Is there a gap in a dipole-conserving chain of thin-torus type?

Each site of an infinite chain has the states |0⟩, |1⟩, |2⟩, and H = Σhᵢ, where hᵢ acts on 3 consecutive sites as P₁ + (1/4)P₂, with orthogonal projectors on
P₁: 3|020⟩ − |101⟩
P₂: the span of |011⟩, |012⟩, |021⟩, |022⟩, |102⟩, |110⟩, |111⟩, |112⟩, |120⟩, |121⟩, |122⟩, |201⟩, |202⟩, |210⟩, |211⟩, |212⟩, |220⟩, |221⟩, |222⟩
Bound Δ, the infimum of the positive spectrum over all finite defects and domain walls between zero-energy states.

All bounds are rounded outwards (lower ones down, upper ones up). The percentage width comes from the printed bounds, as does the percentage after “at least”, which is rounded down.

The moves conserve the count N(1) + 2N(2). Up to period 3, the repeating patterns on which no term acts are 0 and 001.

Upper bounds. H maps a finite defect in such patterns only to other shapes and positions of it, and any positive level among these is at least Δ. A search of thousands of defects for low levels gave these examples:
- …000 2 000… and …000 101 000… form a closed class, which stays in place. On it 10H = [[9,−3], [−3,1]]. Here there is 1 zero mode, and the next level is 1.
- …000 102 000… and …000 1101 000… form a closed class, which stays in place. On it 20H = [[23,−6], [−6,12]]. Here the lowest level is (35 − √265)/40 ≤ 0.4681.
- …000 2002 000…, …000 10102 000…, …000 20101 000… and …000 101101 000… form a closed class, which stays in place. On it 20H = [[36,−6,−6,0], [−6,25,0,−6], [−6,0,25,−6], [0,−6,−6,14]]. Here the lowest level is (25 − √265)/20 ≤ 0.436059.

On 4 sites, h₁+h₂ splits the strings on which it acts into connected classes:
0011 (and 9 more with this spectrum): 1/4
0020 0101 (and 1 more with this spectrum): [[9,−3], [−3,1]]/10, eigenvalues 0, 1
0110 (and 47 more with this spectrum): 1/2
0201 1011 (and 3 more with this spectrum): [[23,−6], [−6,7]]/20, eigenvalues 1/4, 5/4

On 5 sites, h₁+h₂+h₃ has these classes:
00011 (and 25 more with this spectrum): 1/4
00020 00101 (and 2 more with this spectrum): [[9,−3], [−3,1]]/10, eigenvalues 0, 1
00110 (and 28 more with this spectrum): 1/2
00201 01011 (and 3 more with this spectrum): [[23,−6], [−6,7]]/20, eigenvalues 1/4, 5/4
01020 01101 (and 1 more with this spectrum): [[23,−6], [−6,12]]/20, characteristic polynomial 20x² − 35x + 12, eigenvalues (35 − √265)/40, (35 + √265)/40
01102 (and 119 more with this spectrum): 3/4
02001 10020 10101: [[9,0,−3], [0,9,−3], [−3,−3,2]]/10, eigenvalues 0, 9/10, 11/10
02002 10102 (and 1 more with this spectrum): [[18,−6], [−6,7]]/20, characteristic polynomial 40x² − 50x + 9, eigenvalues (25 − √265)/40, (25 + √265)/40
02011 10111 (and 11 more with this spectrum): [[14,−3], [−3,6]]/10, eigenvalues 1/2, 3/2
02020 02101 10120: [[41,−6,−6], [−6,12,0], [−6,0,12]]/20, characteristic polynomial (5x − 3)(20x² − 53x + 21), eigenvalues (53 − √1129)/40, 3/5, (53 + √1129)/40

A short certificate, checked exactly, is M = 0.5{h₁,h₂} + 0.5{h₂,h₃} + {h₁,h₃} + ΣᵢΣ_P aᵢ(P) g(P) Pᵢ ≥ 0, where h = Σg(P) P:
projector | g | a₁, a₂, a₃ | g − Σa
P₁ | 1 | 0.35, 0.01, 0.33 | 0.31
P₂ | 1/4 | 0.08, −0.22, 0.08 | 0.31
The anticommutators have total weight 1 at each distance up to 2, as in H², and farther terms commute and have products ≥ 0. So the translates of M add up to at most H² − 0.31H, and Δ ≥ 0.31. On the tightest classes of connected states on which a term acts, M is
00011 (and 25 more with this spectrum): 1/50
00110 (and 27 more with this spectrum): 11/400
00200 01010: [[9,−3], [−3,1]]/1000, eigenvalues 0, 1/100
00201 01011 (and 3 more with this spectrum): [[127,−39], [−39,23]]/500, eigenvalues 1/50, 7/25
01020 01101: [[934,−498], [−498,271]]/2000, eigenvalues 0.00213, 0.600
02001 10020 10101: [[315,90,−135], [90,297,−129], [−135,−129,88]]/1000, eigenvalues 0, 0.216, 0.484
02002 10102: [[63,−36], [−36,21]]/200, characteristic polynomial 40000x² − 16800x + 27, eigenvalues 0.00161, 0.418
02010 10110: [[194,−102], [−102,55]]/400, characteristic polynomial 80000x² − 49800x + 133, eigenvalues 0.00268, 0.620
02011 10111 (and 3 more with this spectrum): [[407,−132], [−132,55]]/400, eigenvalues 11/400, 451/400
02020 02101 10120: [[5254,−1038,−1050], [−1038,271,180], [−1050,180,275]]/2000, eigenvalues 0.0176, 0.0465, 2.84
10201 11011 (and 3 more with this spectrum): [[624,−153], [−153,216]]/1000, eigenvalues 33/200, 27/40
11020 11101 (and 3 more with this spectrum): [[1999,−648], [−648,271]]/2000, eigenvalues 11/400, 443/400
20020 20101: [[297,−174], [−174,103]]/1000, eigenvalues 0.000789, 0.399
20102: 33/200

Lower bounds. Let εₘ be the least nonzero level of m consecutive terms with open ends. Terms more than 2 apart commute, so their products are ≥ 0, and ‖h‖ ≤ 1. Squaring the block and adding its translates, as Knabe did, then gives Δ ≥ (mεₘ − 2²)/(m − 2), which no length below makes positive. More flexibly, a semidefinite program makes Σᵢⱼhᵢhⱼ/(m − |i − j|) − γΣhᵢ/m + Y⊗1 − 1⊗Y ≥ 0 on the block, where Y acts on the excited states of m − 1 terms, within each class of strings that they connect. Over all translates Y cancels and only distant products are missing, so H² ≥ γH and Δ ≥ γ.
m | largest matrix | εₘ ≥ | in the class of | unknowns in Y | γ | seconds
3 | 3 | 0.2180 | 02002 | 72 | 0.415 | 0.7
4 | 4 | 0.2180 | 002002 | 247 | 0.4337 | 2
5 | 5 | 0.2180 | 0002002 | 807 | 0.436058 | 9

What mattered at m = 5. Each version of that inequality is limited by a worst block state (uncertified), whose products at distance 0, 1, … add up to about the best γ, in units of its energy. With Y = 0 it has 45, ≈0, 9, ≈0, 45% (100% in all before rounding) of its energy on successive terms (averaged over degenerate states), whereas Y forces equal shares.
version | % of its energy in the leading parts of h | products by distance | γ
Y = 0 | P₂: 91, P₁: 9 | 0.318, ≈0, −0.152, ≈0, ≈0 | 0.166
no products beyond distance 2 | P₂: 94, P₁: 6 | 0.293, 0.214, −0.078 | 0.4284
full | P₂: 96, P₁: 4 | 0.280, 0.218, −0.061, 0.0003, ≈0 | 0.436058

So 0.436058 ≤ Δ ≤ 0.436059, a width of under 0.001% of the upper bound. The level ε₅ ≤ 0.2181, with 48, ≈0, 4, ≈0, 48% of its energy on successive terms (averaged over its degenerate states), lies at least 49% below Δ: the ends put it inside the bulk gap.